Casimir inequalities for a spin-1 Heisenberg strip with three sites, one triangle and one square per cell

Each cell n ∈ ℤ has spins aₙ, bₙ and cₙ of length 1 (ħ = 1), and

H = Σₙ [2 (aₙ·bₙ + aₙ·bₙ₊₁ + cₙ·cₙ₊₁) + 3 (aₙ·aₙ₊₁ + bₙ·cₙ + cₙ·aₙ₊₂)].

Bound the ground-state energy per cell, e, in exact rationals by adding angular momenta.

Bounds are rounded outwards (lower ones down, upper ones up), but a fraction's decimal after ≈ is rounded to the nearest. The gap and percentages come from the printed bounds.

Averaged over n, let x = ⟨aₙ·bₙ⟩, y = ⟨aₙ·aₙ₊₁⟩, z = ⟨aₙ·bₙ₊₁⟩, u = ⟨bₙ·cₙ⟩, v = ⟨cₙ·cₙ₊₁⟩ and w = ⟨cₙ·aₙ₊₂⟩, so that e = 2x + 3y + 2z + 3u + 2v + 3w. A block here is two groups of spins, with one coupling inside each and one between them. The pairs in a group of total length A add up to [A(A + 1) − Σs(s + 1)]/2, and groups of lengths A ≥ B have a scalar product in [−B(A + 1), AB]. A block's lowest level is a linear inequality on the means, and a linear program combines these.

Single bonds give x ≥ −2, y ≥ −2, z ≥ −2, u ≥ −2, v ≥ −2 and w ≥ −2, so e ≥ −4 − 6 − 4 − 6 − 4 − 6 = −30.

Blocks of three spins:
- (a₁ + a₂ + b₂)² ≥ 0 puts its three pairs' sum at or above (0 − 3×2)/2, so x + y + z ≥ −3 (the last optimum had −6).
- With a₁ + a₂ of length 0, 1 or 2, b₂·(a₁ + a₂) + 2 a₁·a₂ is at least 0 − 4 = −4, −2 − 2 = −4 or −3 + 2 = −1, so x + 2y + z ≥ −4 (was −8).
- c₁·(b₁ + a₃) ≥ −1×(2 + 1), so u + w ≥ −3 (was −4).
- c₂·(c₁ + c₃) ≥ −1×(2 + 1), so v ≥ −3/2 (was −2).
Then e = (x + y + z) + (x + 2y + z) + 3(u + w) + 2v ≥ −3 − 4 − 9 − 3 = −19. An optimal point is x = −1, y = −1, z = −1, u = −3/2, v = −3/2, w = −3/2.

Blocks of four spins:
- c₁·(b₁ + c₂ + a₃) ≥ −1×(3 + 1), so u + v + w ≥ −4 (was −9/2).
Then e = (x + y + z) + (x + 2y + z) + 2(u + v + w) + (u + w) ≥ −3 − 4 − 8 − 3 = −18. An optimal point is x = −1, y = −1, z = −1, u = −1, v = −1, w = −2. Such blocks of five or six gain nothing in x, y, z, u, v and w alone.

Bring in the uncoupled p = ⟨bₙ·aₙ₊₁⟩, q = ⟨bₙ·aₙ₊₂⟩ and r = ⟨aₙ·aₙ₊₂⟩, which must cancel in the end:
- With a₁ + b₂ of length 0, 1 or 2, a₂·(a₁ + b₂) + 2 a₁·b₂ is at least 0 − 4 = −4, −2 − 2 = −4 or −3 + 2 = −1, so x + y + 2z ≥ −4.
- With a₁ + a₂ + b₂ of length 0, 1, 2 or 3, a₃·(a₁ + a₂ + b₂) + 2 (a₁·a₂ + a₁·b₂ + a₂·b₂) is at least 0 − 6 = −6, −2 − 4 = −6, −3 + 0 = −3 or −4 + 6 = 2, so 2x + 3y + 2z + p + r ≥ −6.
- With a₁ + b₁ of length 0, 1 or 2, −2 a₃·(a₁ + b₁) + a₁·b₁ is at least 0 − 2 = −2, −2 − 1 = −3 or −4 + 1 = −3, so x − 2q − 2r ≥ −3.
- With a₂ + a₃ of length 0, 1 or 2, −b₁·(a₂ + a₃) + a₂·a₃ is at least 0 − 2 = −2, −1 − 1 = −2 or −2 + 1 = −1, so y − p − q ≥ −2.
- c₂·(c₁ + b₂ + c₃ + a₄) ≥ −1×(4 + 1), so u + 2v + w ≥ −5.
- With b₁ + a₃ of length 0, 1 or 2, 2 c₁·(b₁ + a₃) + b₁·a₃ is at least 0 − 2 = −2, −4 − 1 = −5 or −6 + 1 = −5, so 2u + 2w + q ≥ −5.
Then e = (1/4)(x + y + z) + (1/4)(x + y + 2z) + (1/4)(x + 2y + z) + (1/2)(2x + 3y + 2z + p + r) + (1/4)(x − 2q − 2r) + (1/2)(y − p − q) + (u + 2v + w) + (2u + 2w + q) ≥ −3/4 − 1 − 1 − 3 − 3/4 − 1 − 5 − 5 = −35/2 = −17.5. An optimal point is x = −1, y = −1, z = −1, u = −1, v = −9/8, w = −7/4, p = 1/2, q = 1/2, r = 1/2.

All two-group blocks of up to six among nine consecutive spins (ordered a₁, b₁, c₁, a₂, …), with 24 unknowns, give e ≥ −15.5810 from 21 inequalities, a separate certificate that is not printed. The uncoupled p, q and r were picked with hindsight, by trying subsets of the means in this program's certificate.

From above, take products of blocks in which two groups at full length are coupled to their least total spin. The projection theorem gives the moments, and a bond between blocks has their product. Periods of 1, 2 and 3 cells were searched.
- Single spins, repeated every two cells: point a₁, b₁, c₂ up and c₁, a₂, b₂ down. Then x = 1, y = −1, z = −1, u = −1, v = −1 and w = −1, so e ≤ −11.
- Pairs: nothing lower was found.
- Up to four spins, repeated every two cells: couple c₁ + a₂ + b₄ (spin 3) with a₃ to total spin 2, pointing up, so that, for example, ⟨c₁·a₃⟩ = −4/3, ⟨cᶻ₁⟩ = 8/9 and ⟨aᶻ₃⟩ = −2/3; point b₁, c₂ down. Then x = (2/3 + 64/81)/2 = 59/81, y = (−16/27 − 4/3)/2 = −26/27, z = (−4/3 − 8/9)/2 = −10/9, u = −8/9, v = −8/9 and w = (−4/3 − 8/9)/2 = −10/9, so e ≤ −926/81 ≈ −11.4321.

Numerically, weighted clusters of 8 spins certify e ≥ −15.519 (0.3 s for the best cluster tried), and a matrix-product state of bond dimension 32 certifies e ≤ −13.854 (2 s). The gap between the rational bounds −15.5810 (from all two-group blocks) and −926/81 is 4.15, about 30% of |e| ≈ 13.854.

The matrix-product state has x = 0.781, y = −1.150, z = −1.106, u = −1.446, v = −0.940, w = −1.179, p = −0.783, q = 0.866 and r = 0.781 (uncertified). Its excess over −35/2, which includes its own error, is the sum of each inequality's slack times its multiplier:

inequality | slack | multiplier | product
x + y + z ≥ −3 | 1.525 | 1/4 | 0.381
x + y + 2z ≥ −4 | 1.419 | 1/4 | 0.355
x + 2y + z ≥ −4 | 1.375 | 1/4 | 0.344
2x + 3y + 2z + p + r ≥ −6 | 1.898 | 1/2 | 0.949
x − 2q − 2r ≥ −3 | 0.487 | 1/4 | 0.122
y − p − q ≥ −2 | 0.767 | 1/2 | 0.384
u + 2v + w ≥ −5 | 0.495 | 1 | 0.495
2u + 2w + q ≥ −5 | 0.616 | 1 | 0.616

These products, from the rounded means, add up to 3.646.

With coupling J on the y, u and w bonds, e = 2x + Jy + 2z + Ju + 2v + Jw. Keep to coupled pairs. Other blocks then matter too:
- a₁·(b₁ + b₂) ≥ −1×(2 + 1), so x + z ≥ −3.
- With a₁ + a₂ of length 0, 1 or 2, 2 b₂·(a₁ + a₂) + a₁·a₂ is at least 0 − 2 = −2, −4 − 1 = −5 or −6 + 1 = −5, so 2x + y + 2z ≥ −5.
- a₂·(a₁ + a₃) ≥ −1×(2 + 1), so y ≥ −3/2.

J | optimal x, y, z, u, v, w | e ≥
0 to 1 | −1, 1, −2, −1, −3/2, −1 | −9 − J
1 to 4 | −1, −1, −1, −1, −1, −2 | −6 − 4J
4 to 8 | 0, −3/2, −1, −2, −1, −1 | −4 − (9/2)J